A wire network of eight cells at flux 2/5 per square

· 1 2 · ·
· 3 3 4 5
6 3 3 · ·
7 3 3 8 ·

Equal digits mark the unit squares of one cell, and thin wires follow the cells' outlines. With f = 2/5 flux quanta per square, bound the lowest eigenvalue λ of (−i d/ds − a)², where a is the vector potential along a wire and junctions are Kirchhoff. In a superconductor, λ sets the Little–Parks shift of Tc.

Bounds are rounded outwards (lower ones down, upper ones up). Percentages come from the printed bounds.

From the picture's lower left corner, the junctions are at A(2, 4), B(1, 3), C(2, 3), D(3, 3), E(4, 3), F(1, 2), G(3, 2), H(4, 2), I(0, 1), J(1, 1), K(3, 1), L(1, 0), M(3, 0). A ring of length P whose flux is δ from an integer costs at least (2πδ/P)². Share out each wire's kinetic energy among rings:

cells enclosed | wires | P | flux | level | share | share×level ≥
1 | AB AC BC | 4 | 2/5 | π²/25 | 1/6 | 0.0657
2 | AC AD CD | 4 | 2/5 | π²/25 | 1/6 | 0.0657
3 | BC BF CD DG FJ GK JL KM LM | 10 | 12/5 | 4π²/625 | 5/6 | 0.0526
4 | DE DG EH GH | 4 | 2/5 | π²/25 | 1/6 | 0.0657
5 | EH EH′ | 4 | 2/5 | π²/25 | 1/6 | 0.0657
6 | FI FJ IJ | 4 | 2/5 | π²/25 | 1/6 | 0.0657
7 | IJ IL JL | 4 | 2/5 | π²/25 | 1/6 | 0.0657
8 | KM KM′ | 4 | 2/5 | π²/25 | 1/6 | 0.0657
1, 2, 3, 4, 6, 7, 8 | AB AD BF DE EH FI GH GK IL KM′ LM | 18 | 24/5 | π²/2025 | 1/6 | 0.0008

No wire's shares may exceed 1 in all, and each wire collects share×level from every ring through it. The phase θ is for later.

wire | cells beside it | ℓ | θ = 2πf∫x dy | share used | cost per probability
AB | 1 | 2 | −4π/5 | 1/3 | 0.0657 + 0.0008 = 0.0665
AC | 1, 2 | 1 | −8π/5 | 1/3 | 0.0657 + 0.0657 = 0.1314
AD | 2 | 2 | −12π/5 | 1/3 | 0.0657 + 0.0008 = 0.0665
BC | 1, 3 | 1 | 0 | 1 | 0.0657 + 0.0526 = 0.1183
BF | 3 | 1 | −4π/5 | 1 | 0.0526 + 0.0008 = 0.0534
CD | 2, 3 | 1 | 0 | 1 | 0.0657 + 0.0526 = 0.1183
DE | 4 | 1 | 0 | 1/3 | 0.0657 + 0.0008 = 0.0665
DG | 3, 4 | 1 | −12π/5 | 1 | 0.0526 + 0.0657 = 0.1183
EH | 4, 5 | 1 | −16π/5 | 1/2 | 0.0657 + 0.0657 + 0.0008 = 0.1322
EH′ | 5 | 3 | −4π | 1/6 | 0.0657
FI | 6 | 2 | 0 | 1/3 | 0.0657 + 0.0008 = 0.0665
FJ | 3, 6 | 1 | −4π/5 | 1 | 0.0526 + 0.0657 = 0.1183
GH | 4 | 1 | 0 | 1/3 | 0.0657 + 0.0008 = 0.0665
GK | 3 | 1 | −12π/5 | 1 | 0.0526 + 0.0008 = 0.0534
IJ | 6, 7 | 1 | 0 | 1/3 | 0.0657 + 0.0657 = 0.1314
IL | 7 | 2 | 0 | 1/3 | 0.0657 + 0.0008 = 0.0665
JL | 3, 7 | 1 | −4π/5 | 1 | 0.0526 + 0.0657 = 0.1183
KM | 3, 8 | 1 | −12π/5 | 1 | 0.0526 + 0.0657 = 0.1183
KM′ | 8 | 3 | −16π/5 | 1/3 | 0.0657 + 0.0008 = 0.0665
LM | 3 | 2 | 0 | 1 | 0.0526 + 0.0008 = 0.0534

The cheapest wire bounds the whole, so λ ≥ 0.0534, set by BF, GK and LM. From above, London's trial state has constant modulus. If its phase winds (0, 0, 3, 0, 1, 0, 0, 0) times around the cells, its loop currents 2πj obey Kirchhoff's equations, with lengths as resistances and winding − flux as the source:

4j₁ − j₂ − j₃ = −2/5
−j₁ + 4j₂ − j₃ = −2/5
−j₁ − j₂ + 10j₃ − j₄ − j₆ − j₇ − j₈ = 3 − 12/5
−j₃ + 4j₄ − j₅ = −2/5
−j₄ + 4j₅ = 1 − 2/5
−j₃ + 4j₆ − j₇ = −2/5
−j₃ − j₆ + 4j₇ = −2/5
−j₃ + 4j₈ = −2/5

Thus j = (−112, −112, −10, −57, 108, −112, −112, −84)/815, and Σj×(right side) = 1472/4075. Times 4π², over the total length 29, this gives λ ≤ 0.4918. The windings (0, 0, 3, 0, 0, 0, 0, 0) give the next-lowest value, 0.4948.

Solving on each wire gives an exact count. The levels below k² number Σ⌊kℓ/π⌋ plus the negative pivots of the Hermitian matrix with diagonal Σ cot kℓ and off-diagonals −Σexp(iθ)/sin kℓ.

Here every kℓ is below π, so only the pivots count.

k | pivots, A to M | count
0.5785 | 2.41, 3.01, 2.68, 3.94, 2.05, 2.12, 3.37, 1.69, 1.84, 2.22, 1.58, 1.19, 0.00094 | 0
0.5786 | 2.41, 3.01, 2.68, 3.94, 2.05, 2.12, 3.36, 1.69, 1.84, 2.22, 1.58, 1.18, −0.00064 | 1

The count gives 0.33466 ≤ λ ≤ 0.33478. The rings reach 16% of that upper bound, and London's exceeds it by 47%.

The three methods at this and other fields:

flux f | rings' bound, best shares | λ | London's bound | windings
1/12 | 0.0181 | 0.0395 to 0.0396 | 0.0407 | (0, 0, 1, 0, 0, 0, 0, 0)
1/6 | 0.0503 | 0.0981 to 0.0982 | 0.103 | (0, 0, 1, 0, 0, 0, 0, 0)
1/4 | 0.0719 | 0.175 to 0.176 | 0.192 | (0, 0, 2, 0, 0, 0, 0, 0)
1/3 | 0.0304 | 0.276 to 0.277 | 0.363 | (0, 0, 3, 0, 0, 0, 0, 0)
2/5 | 0.0563 | 0.33466 to 0.33478 | 0.492 | (0, 0, 3, 0, 1, 0, 0, 0)
5/12 | 0.0834 | 0.345 to 0.346 | 0.504 | (0, 0, 3, 0, 1, 0, 1, 0)
1/2 | 0.0685 | 0.341 to 0.342 | 0.494 | (0, 1, 3, 0, 1, 0, 1, 1)